Exactly solvable pieces for the mixed-spin (1/2, 1) Heisenberg model on the square-kagome lattice with centred squares, J = (1, 1/4, −1/3)

Spins 1/2 (A sites) and 1 (B and C sites) sit on the infinite square-kagome lattice with centred squares. Its 2D cell has seven sites (A1 to A4, B1, B2, C), and B1(0,−1) is B1 shifted by (0,−1) cells. Each cell's 16 bonds form three symmetry classes:
class 1, J₁ = 1: A1–B1, A1–B2, A2–B1(0,−1), A2–B2(1,0), A3–B1(0,−1), A3–B2, A4–B1, A4–B2(1,0) (making a connected net)
class 2, J₂ = 1/4: A1–A3, A1–A4, A2–A3, A2–A4 (making squares)
class 3, J₃ = −1/3: A1–C, A2–C, A3–C, A4–C (spokes, making four-arm stars)
H = Σ J Sᵢ·Sⱼ counts each bond once, with ħ = 1. Bound the ground-state energy per site, e.

Decimal bounds are rounded outwards (lower ones down, upper ones up). Gaps and percentages come from the printed numbers.

Let cₖ be the mean of ⟨S·S⟩ over class k. The classes have 8/7, 4/7 and 4/7 bonds per site, so e = (8/7)c₁ + (1/7)c₂ − (4/21)c₃. An operator inequality on a small piece, averaged over its symmetry copies, constrains c₁, c₂ and c₃ in any state. Minimizing e under such constraints gives a lower bound. A piece's sites are numbered as listed, and a sum of spins shares its letter with its quantum number.

Single bonds allow −1 ≤ c₁, c₃ ≤ 1/2 for spins 1/2 and 1 and −3/4 ≤ c₂ ≤ 1/4 for spins 1/2 and 1/2, so e ≥ −113/84, with the optimum c = (−1, −3/4, 1/2).

Stars.
(a) On the two-arm star {A1, B1, B2}, K = S₂+S₃ and T = S₁+K give S₁·K = (1/2)T(T+1) − (1/2)K(K+1) − 3/8, with minimum −3/2 at (K, T) = (2, 3/2) (next −1 at (1, 1/2), then 0 at (0, 1/2)). Its two bonds of class 1 give 2c₁ ≥ −3/2, which the last optimum's −2 violates.
(b) On the three-arm star {A1, A3, B1, B2}, K = S₂+S₃+S₄ and T = S₁+K give S₁·K = (1/2)T(T+1) − (1/2)K(K+1) − 3/8, with minimum −7/4 at (K, T) = (5/2, 2) (next −5/4 at (3/2, 1), then −3/4 at (1/2, 0)). Its bonds 1–3, 1–4 (class 1) and 1–2 (class 2) give 2c₁ + c₂ ≥ −7/4, which the last optimum's −11/4 violates.
By c₃ ≤ 1/2, (a) and (b), e = (4/21)(−c₃) + (3/7)(2c₁) + (1/7)(2c₁ + c₂) ≥ −2/21 − 9/14 − 1/4 = −83/84, now at c = (−3/4, −1/4, 1/2).

Simplices.
(c) On the triangle {A1, A3, B2}, T = S₁+S₂+S₃ gives S₁·S₂ + S₁·S₃ + S₂·S₃ = (1/2)T(T+1) − 7/4, with minimum −7/4 at T = 0 (next −3/4 at 1, then 5/4 at 2). Its bonds 1–3, 2–3 (class 1) and 1–2 (class 2) give 2c₁ + c₂ ≥ −7/4, which the last optimum's −7/4 just meets.
They gain nothing, as c = (−3/4, −1/4, 1/2) still satisfies both inequalities kept for these pieces. The other is c₂ + 2c₃ ≥ −7/4, from equal weights on the triangle {A1, A4, C}.

Complete multipartite pieces gain nothing, as c = (−3/4, −1/4, 1/2) still satisfies all 5 inequalities kept for these pieces, which aren't listed here.

Pieces with weighted inner bonds.
(d) On the triangle {C, A1, A3}, K = S₂+S₃ and T = S₁+K give −S₁·K + S₂·S₃ = −(1/2)T(T+1) + K(K+1) + 1/4, with minimum −3/4 at (K, T) = (0, 1) and (1, 2) (next 5/4 at (1, 1), then 9/4 at (1, 0)). Its bonds 2–3 (class 2) and 1–2, 1–3 (class 3), counted with their weights, give c₂ − 2c₃ ≥ −3/4, which the last optimum's −5/4 violates.
(e) On the bow tie {B1, A1, A4, A2(0,1), A3(0,1)}, K = S₂+S₃, L = S₄+S₅, M = K+L and T = S₁+M give S₁·M + S₄·S₅ + S₂·S₃ = (1/2)T(T+1) − (1/2)M(M+1) + (1/2)L(L+1) + (1/2)K(K+1) − 5/2, with minimum −5/2 at (K, L, M, T) = (0, 1, 1, 0) and (1, 1, 2, 1) (next −3/2), up to swapping like groups of sites. Its bonds 1–2, 1–3, 1–4, 1–5 (class 1) and 2–3, 4–5 (class 2) give 4c₁ + 2c₂ ≥ −5/2, which the last optimum's −7/2 violates.
By (a), (d) and (e), e = (11/21)(2c₁) + (2/21)(c₂ − 2c₃) + (1/42)(4c₁ + 2c₂) ≥ −11/14 − 1/14 − 5/84 = −11/12, now at c = (−3/4, 1/4, 1/2).

Trial states give upper bounds.
Put B1 and B2 down and A1, A2, A3, A4 and C up in every cell. Then 8 of 8, 0 of 4 and 0 of 4 bonds are antiparallel, so c = (−1/2, 1/4, 1/2) and e ≤ −53/84 < −0.6309.
On each antiparallel bond, with i up and j down, now apply exp(−2iθ SˣᵢSʸⱼ), and write s = sin θ, u = cos θ. These gates commute, and a partner of spin S shortens a site's mean spin by u^(2S). Summing 2S over a site's partners gives m = 4 (A1, A2, A3, A4, B1, B2) and 0 (C). With g = uᵐ⁻¹, a gated bond's ⟨S·S⟩ is multiplied by gᵢgⱼ + s(gᵢ + gⱼ), and any other's by u^(2S) for each partner that its ends don't share:
  c₁ = −(1/2)u⁶ − su³
  c₂ = (1/4)u⁴
  c₃ = (1/2)u⁴
At s = 0.25, c ≈ (−0.6389, 0.2197, 0.4395) and e ≤ −0.7825.
Or isolate the triangles {B2, A1, A3}, {B2(1,0), A2, A4}, {B1, A2(0,1), A3(0,1)} and {B1(0,1), A1(0,1), A4(0,1)}, repeated by (1,1) and (1,−1), and leave the other two spins unpolarized. Rotation-averaged ground states make all other bonds vanish. On {B2, A1, A3}, K = S₂+S₃ and T = S₁+K give S₁·K + (1/4)S₂·S₃ = (1/2)T(T+1) − (3/8)K(K+1) − 19/16, with minimum −31/16 at (K, T) = (1, 0). So e ≤ (−4 × 31/16)/14 = −31/56 < −0.5535.

Each row keeps the pieces above it, except in the last column. Gaps run from the exact fractions above to the −0.7825 of the gated state, relative to its magnitude.
pieces added | inequalities kept for these pieces (the strongest for each left side) | e ≥ | gap | e ≥ from these and single bonds
single bonds | 6 | −1.3453 | 72% | −1.3453
stars | 14 | −0.9881 | 26% | −0.9881
simplices | 2 | −0.9881 | 26% | −1.2024
complete multipartite pieces | 5 | −0.9881 | 26% | −1.3096
pieces with weighted inner bonds | 58 | −0.9167 | 17% | −0.9167
The last column also rests on:
  4c₂ ≥ −2, from equal weights on the square {A1, A2, A3, A4} (opposite corners first)
  for simplices, e = (6/7)c₁ + (4/21)(−c₃) + (1/7)(2c₁ + c₂) ≥ −6/7 − 2/21 − 1/4 = −101/84
  for complete multipartite pieces, e = (8/7)c₁ + (4/21)(−c₃) + (1/28)(4c₂) ≥ −8/7 − 2/21 − 1/14 = −55/42
  for pieces with weighted inner bonds, e = (11/21)(−c₂) + (2/21)(c₂ − 2c₃) + (2/7)(4c₁ + 2c₂) ≥ −11/84 − 1/14 − 5/7 = −11/12
Of the inequalities kept in all rows together, 72 aren't printed above, as no bound in the table needs them.

So −0.9167 ≤ e ≤ −0.7825. The gated state leaves slack 0.2222 in (a), 0.0907 in (d) and 0.3838 in (e). Multiplied by 11/21, 2/21 and 1/42, that is 87%, 6% and 7% of the gap of 0.1342. With e ≤ −0.7825, single bonds and the lettered inequalities force −0.750 ≤ c₁ ≤ −0.621; c₂ ≥ −0.007; c₃ ≥ −0.205. Separable pairs have c₁ ≥ −1/2, so there are entangled bonds in class 1.

Varying J₂ alone also uses:
  2c₁ + 2c₂ ≥ −3/2, from weights 2 (2–3) and 1 (1–2, 1–3) on the triangle {B1, A1, A4}
  4c₂ − 4c₃ ≥ −2, from weights 1 (2–4, 2–5, 3–4, 3–5) and −1 (1–2, 1–3, 1–4, 1–5) on the square pyramid {C, A1, A2, A3, A4}
  8c₁ + 6c₂ ≥ −5, from weights 3 (1–2, 1–3, 1–4, 1–5) and 1 (2–3, 4–5) on the bow tie {A1, A3, B2, A4, B1}
The bound is then a broken line:
J₂ | optimal c | e ≥
0 to 7/6 | (−3/4, 1/4, 1/2) | −20/21 + (1/7)J₂
7/6 to 5/3 | (−5/8, 0, 3/8) | −11/14
5/3 to 11/6 | (−7/16, −1/4, 1/4) | −23/42 − (1/7)J₂
11/6 to 2 | (−1/4, −1/2, 0) | −2/7 − (2/7)J₂